Certified correlations of a spin-½ Heisenberg strip with four sites and two triangles per cell

Each cell n ∈ ℤ has spins aₙ, bₙ, cₙ and dₙ of length ½ (ħ = 1), and

H = Σₙ [aₙ·bₙ + bₙ·dₙ + aₙ·cₙ + cₙ·dₙ + bₙ·cₙ + bₙ·bₙ₊₁].

Bound the mean of O = dₙ·aₙ₊₁, averaged over n, in every ground state, and then other correlations.

Bounds, including those on probabilities, are rounded outwards (lower ones down, upper ones up). Widths and probabilities come from the printed bounds.

The spectrum of O runs from −0.75 to 0.25. A matrix-product state of bond dimension χ = 48 has energy at most U = −1.8594 per cell. A ground state of H is a trial state for H + tΣₙO, so if that operator's energy is at least L(t), then t⟨O⟩ ≥ L(t) − U.

For t = 1, that operator is the sum of the translates of

K = 0.6 a₁·b₁ + 0.4 a₂·b₂ + b₁·d₁ + 0.4 a₁·c₁ + 0.6 a₂·c₂ + c₁·d₁ + 0.8 b₁·c₁ + 0.2 b₂·c₂ + b₁·b₂ + d₁·a₂.

The sectors of K begin at −2.320 for total spin ½, −1.877 for 3/2, −0.591 for 5/2 and 1.75 for 7/2. So ⟨O⟩ ≥ (−2.320 + 1.8594)/1 ≥ −0.461.

For t = −1, take

K = 0.5 a₁·b₁ + 0.5 a₂·b₂ + b₁·d₁ + a₁·c₁ + c₁·d₁ + b₁·c₁ + b₁·b₂ − d₁·a₂.

The sectors of K begin at −1.965 for total spin 0, −2.040 for 1, −1.014 for 2 and 1.25 for 3. So ⟨O⟩ ≤ (−2.040 + 1.8594)/(−1) ≤ 0.181.

Averaged over translations, any state's density matrix on the consecutive sites d₁, a₂, b₂, c₂, d₂, a₃, b₃, c₃, d₃, a₄, b₄ (written d₁…b₄) has equal marginals on its first and last seven spins. Minimizing the energy over all such matrices, at round values of t picked with hindsight from the optimization below, gives:

t | L(t) | ⟨O⟩
−1 | −1.846 | ≤ −0.013
−0.5 | −1.840 | ≤ −0.038
−0.2 | −1.8549 | ≤ −0.022
0.2 | −1.9021 | ≥ −0.214
0.5 | −1.960 | ≥ −0.202
1 | −2.102 | ≥ −0.243

With t optimized for each side, and shown rounded, the interval closes as follows. Each row rests on separate certificates, which are not printed. Widths are fractions of the operator's spectral range.

best cluster tried of each length, by L(0) | L(0) | best t (lower, upper) | ⟨O⟩ | width | time
a₁…b₂ | −2.00001 | 0.89, −0.69 | −0.615 to 0.171 | 79% | 0.08 s
a₁…c₂ | −2.00001 | 1.212, −0.69 | −0.455 to 0.171 | 63% | 0.1 s
a₁…d₂ | −2.00001 | 1.21, −0.733 | −0.455 to 0.102 | 56% | 0.1 s
b₁…b₃ | −1.887 | 0.48, −0.527 | −0.240 to −0.027 | 21% | 0.3 s
a₁…b₃ | −1.884 | 0.48, −0.51 | −0.225 to −0.028 | 20% | 0.8 s
d₁…b₄ | −1.875 | 0.37, −0.40 | −0.198 to −0.041 | 16% | 2 s

Without any U, d₁…b₄ allows −0.75 to 0.25; with U = −0.99999 (χ = 1), −0.737 to 0.25; with U = −1.609 (χ = 2), −0.464 to 0.192; with U = −1.814 (χ = 4), −0.280 to 0.031; with U = −1.8573 (χ = 8), −0.203 to −0.036.

The same method bounds other means. The last two columns, from the density matrix that gives L(0) and from the trial state, are uncertified.

operator | spectral range | proved on d₁…b₄ | width | at L(0) | trial state
aₙ·bₙ | 1 | −0.516 to −0.300 | 22% | −0.412 | −0.425
aₙ·cₙ | 1 | −0.595 to −0.380 | 22% | −0.495 | −0.500
bₙ·cₙ | 1 | 0.153 to 0.237 | 8.4% | 0.205 | 0.212
bₙ·bₙ₊₁ | 1 | −0.343 to −0.171 | 17% | −0.262 | −0.222
dₙ·aₙ₊₁ | 1 | −0.198 to −0.041 | 16% | −0.118 | −0.098
cₙ·aₙ₊₁ | 1 | −0.013 to 0.124 | 14% | 0.060 | 0.049
dₙ·bₙ₊₁ | 1 | 0.064 to 0.178 | 11% | 0.127 | 0.112
aₙ·dₙ | 1 | 0.232 to 0.25 | 1.8% | 0.250 | 0.250
cₙ·bₙ₊₁ | 1 | −0.142 to 0.005 | 15% | −0.067 | −0.056

These averages over n have consequences. The spins aₙ and bₙ are entangled for at least some n, as −0.3 < −0.25, the limit for separable states, and form a singlet with mean probability 55.0 to 76.6%. The spins aₙ and cₙ are entangled for at least some n, as −0.38 < −0.25, and form a singlet with mean probability 63.0 to 84.5%. The term bₙ·cₙ has a positive mean energy, at least 0.153. The signs of ⟨cₙ·aₙ₊₁⟩ and ⟨cₙ·bₙ₊₁⟩ stay open.